Energy bounds for the spin-3/2 transverse-field Ising chain with random bonds

An infinite chain has spins Sₙ of length 3/2 (ħ = 1). A bond of type A adds −0.5 SˣₙSˣₙ₊₁ to H, and one of type B adds −SˣₙSˣₙ₊₁. Each site adds −1.5 Sᶻₙ. Each bond is independently A with probability 1/2. Bound the ground-state energy per site, e.

Bounds are rounded outwards (lower ones down, upper ones up). Gaps and percentages come from the printed numbers.

Share each term equally among the windows of three spins that hold it. H is the sum of the windows' operators, so e is at least the mean of their lowest levels.

bonds | frequency | operator | lowest level
AA | 1/4 | −0.25 Sˣ₁Sˣ₂ − 0.25 Sˣ₂Sˣ₃ − 0.5 Sᶻ₁ − 0.5 Sᶻ₂ − 0.5 Sᶻ₃ | −2.3396
AB | 1/4 | −0.25 Sˣ₁Sˣ₂ − 0.5 Sˣ₂Sˣ₃ − 0.5 Sᶻ₁ − 0.5 Sᶻ₂ − 0.5 Sᶻ₃ | −2.5494
BA | 1/4 | −0.5 Sˣ₁Sˣ₂ − 0.25 Sˣ₂Sˣ₃ − 0.5 Sᶻ₁ − 0.5 Sᶻ₂ − 0.5 Sᶻ₃ | −2.5494
BB | 1/4 | −0.5 Sˣ₁Sˣ₂ − 0.5 Sˣ₂Sˣ₃ − 0.5 Sᶻ₁ − 0.5 Sᶻ₂ − 0.5 Sᶻ₃ | −2.8675

So e ≥ −2.5765.

From above, cut the chain into blocks in symmetrized ground states, so that cut bonds average to zero. For example, open blocks have ground energies −4.549 for A, −4.720 for B, −9.160 for AAA, −9.361 for AAB, −9.385 for ABA, −9.689 for ABB, −9.581 for BAB and −10.052 for BBB. Cuts chosen from left to right, each after seeing the bonds of the longest allowed block and the next bond, give e ≤ −2.328 for blocks of up to 2 spins, −2.407 for 4 and −2.439 for 6.

In the optimized lower bounds below, each window may pass to the next any operator on their common spins, which can beat the shares printed above. A gap is the distance to −2.439, as a fraction of |e| ≈ 2.439.

spins | words | equal shares | gap | optimized | gap | time
3 | 4 | −2.5765 | 5.6% | −2.534 | 3.9% | 0.2 s
4 | 8 | −2.561 | 5.0% | −2.512 | 3.0% | 24 s

Hence −2.512 ≤ e ≤ −2.439. The lower bound comes from the optimized windows of four spins in this table, by a separate certificate that is not printed. As an uncertified estimate, a matrix-product state on a typical sample of 1500 bonds has −2.494 per site, which suggests that roughly 75% of this gap is the upper bound's.